Free energy of the spin-½ XXZ model on the honeycomb lattice with two types of bond at T = 4

The infinite honeycomb lattice has sites A to F in each cell (x,y). With a bare letter meaning cell 0, the bonds of type 1 are the translates of A–B, A–F(0,−1), B–E(1,−1), C–D(−1,0), C–E and D–F; those of type 2 are the translates of A–C, B–D and E–F. Each site has Pauli matrices X, Y, Z, and H is the sum of −XᵢXⱼ − YᵢYⱼ + 2 ZᵢZⱼ over bonds of type 1 and −(1/2) XᵢXⱼ − (1/2) YᵢYⱼ + ZᵢZⱼ over bonds of type 2. Bound f = −T ln tr e^(−H/T) per site.

Bounds are rounded outwards (lower ones down, upper ones up). Gaps and their scale Δ come from the printed numbers, and Δ is rounded up.

Cover the lattice with copies of a tile of N sites. The product of their Gibbs states gives Nf ≤ −T ln tr e^(−H_tile/T) + ⟨cut bonds⟩ (Gibbs–Bogoliubov). For a lower bound, put bonds related by H's symmetries in one class, and divide each coupling in the tile by the share of its class that the tiles keep. H is then the mean of that tiling's symmetric images, and as f is concave in H, Nf is at least the scaled tile's free energy.

The tile 1 = D, 2 = F, 3 = C(1,0), 4 = E(1,0), 5 = A(0,1), 6 = B(0,1) has these levels, with Sᶻ = ΣZᵢ/2.
Sᶻ = 0: the characteristic polynomial has the factor E³ + 16E² − 16E − 384, and the levels are −15.423, −4 − 4√6, −8, −1 − √33 (×2), −6 (×2), −5.287, 1 − √17 (×2), −2 (×2), 0 (×2), 4.710, −1 + √33 (×2), 1 + √17 (×2), −4 + 4√6
Sᶻ = ±1: the characteristic polynomial has the factor E³ + 4E² − 28E − 48, and the levels are −2 − 2√17, −7.016 (×2), −2√7 (×2), −4, −1.511 (×2), 0, 4, 4.527 (×2), 2√7 (×2), −2 + 2√17
Sᶻ = ±2: on ↑↑↑↑↑↓, ↑↑↑↑↓↑, ↑↑↑↓↑↑, ↑↑↓↑↑↑, ↑↓↑↑↑↑, ↓↑↑↑↑↑, [4, −2, −2, 0, 0, 0; −2, 4, 0, 0, −2, 0; −2, 0, 4, −2, 0, 0; 0, 0, −2, 4, 0, −2; 0, −2, 0, 0, 4, −2; 0, 0, 0, −2, −2, 4] gives 0, 2 (×2), 6 (×2), 8
Sᶻ = ±3: 12
With them unrounded, the trace is e^(3.86) + e^(3.45) + 2e^(2.56) + e^(2) + 4e^(1.75) + … ≈ 207.53, and the cut bonds average zero, so f ≤ −3.5568. It lacks a class of bond, and so gives no lower bound.

These are the bounds from the tiles found to keep the most squared coupling, with times that leave out that search.
N | bonds kept | f ≥ | f ≤ | time
6 | 6 of 9 | – | −3.5568 | <0.01 s
12 | 13 of 18 | −4.0141 | −3.5697 | 2 s

Now order the sites by y, then x, then letter. Give each a shield, a few earlier sites, and let h be its bonds to earlier sites. By strong subadditivity, f is at least the mean over sites of ⟨h⟩ − T[S(site and shield) − S(shield)]. Each term alone is at least −T ln λmax(R), where R is e^(−h/T) traced over the site.
A has the earlier neighbour F(0,−1), and R = 2.466. Its shield then grows by E(1,−1), D(−1,0), F(−1,0), F(1,−1).
B has the earlier neighbours A, E(1,−1), and R has eigenvalues 2.000, 2.751, 3.606 (×2). Its shield then grows by F(1,−1), D(−1,0), E(2,−1).
C has the earlier neighbours A, D(−1,0), and R has eigenvalues 2.126, 2.463, 2.870 (×2). Its shield then grows by F(−1,0), B, F(1,−1).
D has the earlier neighbour B, and R = 2.103. Its shield then grows by C, F(1,−1), E(2,−1), F(−1,0).
E has the earlier neighbour C, and R = 2.466. Its shield then grows by D, F(−1,0), E(−1,0), F(−2,0).
F has the earlier neighbours E, D, and R has eigenvalues 2.126, 2.463, 2.870 (×2). Its shield then grows by F(1,−1), F(−1,0), E(2,−1).
So −(2/3) ln(2.466 × 3.606 × 2.870 × 2.103 × 2.466 × 2.870) gives f ≥ −3.96. The Markov entropy decomposition instead minimizes that mean over density matrices that agree wherever their images under H's symmetries overlap, with shields grown to k sites. Its gap to the best tiling's f ≤ −3.5697 is given relative to Δ = 0.911, the most that the best lower bound lets f lie below −T ln 2.
k | unknown averages | f ≥ | gap/Δ | time
1 | 8 | −3.8423 | 30% | 0.2 s
2 | 12 | −3.7302 | 18% | 0.1 s
3 | 76 | −3.6974 | 14% | 0.4 s
4 | 341 | −3.6858 | 13% | 1 s
5 | 1447 | −3.6834 | 12% | 6 s

These are some uncertified averages in the density matrices that attain those bounds, with a dash where none of them holds the sites.
average | k = 1 | k = 2 | k = 5
⟨XX⟩ on A, B | 0.330 | 0.322 | 0.313
⟨ZZ⟩ on A, B | −0.566 | −0.542 | −0.497
⟨XX⟩ on A, C | 0.184 | 0.146 | 0.132
⟨ZZ⟩ on A, C | −0.438 | −0.300 | −0.252
⟨ZZ⟩ on A, E(1,−1) | 0.634 | 0.400 | 0.239
⟨ZZ⟩ on F(0,−1), E(1,−1) | – | −0.659 | −0.178
⟨ZZ⟩ on A, D(−1,0) | 0.620 | 0.245 | 0.127
⟨ZZ⟩ on D, C | – | −0.167 | −0.086

With translations as the only lattice symmetry, k = 3 gives −3.7019. For comparison, the high-temperature series −T ln 2 − (27/8)T⁻¹ − (17/8)T⁻² + (387/64)T⁻³ is no bound. It is set beside the bounds on f here.
T | k = 3 ≥ | tiles ≤ | series
16 | −11.310 | −11.288 | −11.308
8 | −5.995 | −5.948 | −5.988
4 | −3.698 | −3.569 | −3.655
2 | −3.094 | −2.778 | −2.849
1 | −3.114 | −2.622 | −0.146